A sum of squares for eight Majorana fermions with seven couplings

The γᵢ are Hermitian, with γᵢγⱼ + γⱼγᵢ = 2δᵢⱼ, and act on 16 states, of both fermion parities. A string is a Hermitian product such as iγ₁γ₂, and squares to 1. Enclose the lowest eigenvalue E₀ of
  (a) H = −3iγ₁γ₂ − 4iγ₄γ₇ − iγ₆γ₈ + 2γ₂γ₃γ₄γ₅ + 4γ₂γ₃γ₆γ₇ + 4γ₂γ₄γ₇γ₈ + 2γ₃γ₄γ₅γ₇
  (b) H = iγ₁γ₂ + iγ₄γ₇ + iγ₆γ₈ + γ₂γ₃γ₄γ₅ + γ₂γ₃γ₆γ₇ + γ₂γ₄γ₇γ₈ + γ₃γ₄γ₅γ₇

Bounds are rounded outwards (lower ones down, upper ones up). Unless stated otherwise, percentages come from the rounded numbers as printed.

(a) Giving each term its own lowest eigenvalue, E₀ ≥ −20. The aim is to write the energy as a constant plus squares A†A, whose means cannot be negative. Take
  A₁ = iγ₆γ₈ + 2γ₂γ₃γ₄γ₅ − 4γ₂γ₃γ₆γ₇ − 4γ₂γ₄γ₅γ₆
    A₁² = 37 + 4iγ₂γ₃γ₄γ₅γ₆γ₈ + 16γ₄γ₅γ₆γ₇ + 32γ₃γ₄γ₅γ₇
  A₂ = 4iγ₄γ₇ + 8γ₂γ₄γ₇γ₈ − iγ₂γ₄γ₆γ₇ + 3iγ₁γ₄γ₇γ₈ − 4γ₃γ₄γ₆γ₈ + 2γ₃γ₅γ₇γ₈
    A₂†A₂ = 110 − 64iγ₂γ₈ − 16iγ₆γ₈ − 48iγ₁γ₂ + 64γ₂γ₃γ₆γ₇ + 32γ₂γ₃γ₄γ₅ − 6γ₁γ₂γ₆γ₈ − 4iγ₂γ₃γ₄γ₅γ₆γ₈ − 16γ₄γ₅γ₆γ₇
  A₃ = 1 − iγ₄γ₇ + γ₂γ₄γ₇γ₈ + iγ₂γ₈
    A₃² = 4 − 4iγ₄γ₇ + 4γ₂γ₄γ₇γ₈ + 4iγ₂γ₈
Let W = A₁² + A₂†A₂ + 16A₃², and compare it with the energy term by term:
operator | coefficient in W | in 16H
iγ₁γ₂ | −48 | −48
iγ₄γ₇ | 16·(−4) = −64 | −64
iγ₆γ₈ | −16 | −16
γ₂γ₃γ₄γ₅ | 32 | 32
γ₂γ₃γ₆γ₇ | 64 | 64
γ₂γ₄γ₇γ₈ | 16·4 = 64 | 64
γ₃γ₄γ₅γ₇ | 32 | 32
iγ₂γ₃γ₄γ₅γ₆γ₈ | 4 − 4 = 0 | 0
γ₄γ₅γ₆γ₇ | 16 − 16 = 0 | 0
iγ₂γ₈ | −64 + 16·4 = 0 | 0
γ₁γ₂γ₆γ₈ | −6 | 0
1 | 37 + 110 + 16·4 = 211 | 0
So 16H = W − 211 + 6γ₁γ₂γ₆γ₈. As ⟨W⟩ ≥ 0 and no string's mean exceeds 1 in size, E₀ ≥ (−211 − 6)/16 = −217/16 = −13.5625.

For an upper bound, start from the state with iγ₁γ₂ = iγ₄γ₇ = iγ₆γ₈ = 1, iγ₃γ₅ = −1. With c = cos θ and s = sin θ, U = exp(iθG/2) has U†PU = cP + i·sPG if P anticommutes with G. Apply U in turn for
  G = γ₂γ₄γ₆γ₇, c₁ = 21/29, s₁ = −20/29
  G = γ₂γ₃γ₄γ₆, c₂ = 15/17, s₂ = −8/17
  G = iγ₂γ₇, c₃ = 24/25, s₃ = 7/25
Only products of the fixed strings have nonzero means in the starting state, so ⟨iγ₁γ₂⟩ = c₁c₂c₃ = 1512/2465, ⟨iγ₄γ₇⟩ = c₂c₃ = 72/85, ⟨iγ₆γ₈⟩ = c₁c₂ = 315/493, ⟨γ₂γ₃γ₄γ₅⟩ = −s₃ = −7/25, ⟨γ₂γ₃γ₆γ₇⟩ = s₂ = −8/17, ⟨γ₂γ₄γ₇γ₈⟩ = s₁ = −20/29, ⟨γ₃γ₄γ₅γ₇⟩ = −c₃ = −24/25. This gives ⟨H⟩ = −3·(1512/2465) − 4·(72/85) − 315/493 + 2·(−7/25) + 4·(−8/17) + 4·(−20/29) + 2·(−24/25) ≤ −12.9883.

Hence −13.5625 ≤ E₀ ≤ −12.9883, a gap of 4.4% of the trial energy's depth below the spectrum's mean (at 0). Numerically (uncertified) E₀ ≈ −13.3524, so the upper bound has 63% of the slack. Of the unrounded lower bound's slack in the ground state, in shares rounded to add up, the squares in turn hold 41%, 35%, 2%, and the leftover terms 22%.

(b) Term by term, E₀ ≥ −7. Take
  A₁ = 3iγ₁γ₂ − 6γ₂γ₄γ₇γ₈ + 6iγ₁γ₄γ₇γ₈ + 2γ₃γ₄γ₆γ₈ − 2γ₃γ₅γ₇γ₈
    A₁†A₁ = 89 + 36γ₂γ₄γ₇γ₈ + 12iγ₁γ₂γ₃γ₄γ₆γ₈ − 12iγ₁γ₂γ₃γ₅γ₇γ₈ + 72iγ₁γ₂ + 24γ₂γ₃γ₆γ₇ + 24γ₂γ₃γ₄γ₅ − 8γ₄γ₅γ₆γ₇
  A₂ = 1 + 3γ₂γ₄γ₇γ₈ + 2iγ₂γ₄γ₆γ₇ − γ₃γ₄γ₆γ₈
    A₂†A₂ = 15 + 6γ₂γ₄γ₇γ₈ − 2γ₃γ₄γ₆γ₈ + 12iγ₆γ₈ + 6γ₂γ₃γ₆γ₇
  A₃ = 1 + 6γ₂γ₃γ₆γ₇ − γ₂γ₄γ₇γ₈ + 6iγ₂γ₃γ₄γ₆ + iγ₂γ₃γ₅γ₇ − iγ₁γ₄γ₇γ₈ − 2γ₄γ₅γ₆γ₇
    A₃†A₃ = 80 + 12γ₂γ₃γ₆γ₇ − 2γ₂γ₄γ₇γ₈ + 8γ₄γ₅γ₆γ₇ + 12γ₃γ₄γ₆γ₈ + 72iγ₄γ₇ − 12iγ₅γ₆ − 12iγ₁γ₂γ₃γ₄γ₆γ₈ + 24γ₂γ₃γ₄γ₅ − 2iγ₁γ₂ − 4γ₂γ₅γ₆γ₈
  A₄ = 2 + 6γ₂γ₃γ₄γ₅ − 6γ₂γ₇ + iγ₂γ₃γ₄γ₆ − iγ₁γ₄γ₇γ₈
    A₄†A₄ = 78 + 24γ₂γ₃γ₄γ₅ + 72γ₃γ₄γ₅γ₇ + 12iγ₅γ₆ + 12iγ₁γ₂γ₃γ₅γ₇γ₈
Let W = A₁†A₁ + 6A₂†A₂ + A₃†A₃ + A₄†A₄:
operator | in W | in 72H
iγ₁γ₂ | 72 − 2 = 70 | 72
iγ₄γ₇ | 72 | 72
iγ₆γ₈ | 6·12 = 72 | 72
γ₂γ₃γ₄γ₅ | 24 + 24 + 24 = 72 | 72
γ₂γ₃γ₆γ₇ | 24 + 6·6 + 12 = 72 | 72
γ₂γ₄γ₇γ₈ | 36 + 6·6 − 2 = 70 | 72
γ₃γ₄γ₅γ₇ | 72 | 72
iγ₁γ₂γ₃γ₄γ₆γ₈ | 12 − 12 = 0 | 0
iγ₁γ₂γ₃γ₅γ₇γ₈ | −12 + 12 = 0 | 0
γ₄γ₅γ₆γ₇ | −8 + 8 = 0 | 0
γ₃γ₄γ₆γ₈ | 6·(−2) + 12 = 0 | 0
iγ₅γ₆ | −12 + 12 = 0 | 0
γ₂γ₅γ₆γ₈ | −4 | 0
1 | 89 + 6·15 + 80 + 78 = 337 | 0
So 72H = W − 337 + 2iγ₁γ₂ + 2γ₂γ₄γ₇γ₈ + 4γ₂γ₅γ₆γ₈. Thus E₀ ≥ (−337 − 2 − 2 − 4)/72 = −115/24 ≥ −4.7917.

For an upper bound, start from the state with iγ₁γ₂ = iγ₄γ₇ = iγ₆γ₈ = −1, iγ₃γ₅ = 1. Apply U in turn for
  G = γ₁γ₄γ₇γ₈, c₁ = 15/17, s₁ = −8/17
  G = γ₂γ₃γ₄γ₆, c₂ = 12/13, s₂ = 5/13
  G = iγ₂γ₇, c₃ = 12/13, s₃ = 5/13
Then ⟨iγ₁γ₂⟩ = −c₁c₂c₃ = −2160/2873, ⟨iγ₄γ₇⟩ = −c₂c₃ = −144/169, ⟨iγ₆γ₈⟩ = −c₁c₂ = −180/221, ⟨γ₂γ₃γ₄γ₅⟩ = −s₃ = −5/13, ⟨γ₂γ₃γ₆γ₇⟩ = −s₂ = −5/13, ⟨γ₂γ₄γ₇γ₈⟩ = s₁ = −8/17, ⟨γ₃γ₄γ₅γ₇⟩ = −c₃ = −12/13. This gives ⟨H⟩ = −2160/2873 − 144/169 − 180/221 − 5/13 − 5/13 − 8/17 − 12/13 ≤ −4.5812.

Hence −4.7917 ≤ E₀ ≤ −4.5812, a gap of 4.6% of the trial energy's depth below the spectrum's mean (at 0). Numerically E₀ ≈ −4.6517, so the lower bound has 67% of the slack. The squares hold 6%, 25%, 16%, 10%, and the leftover terms 43%.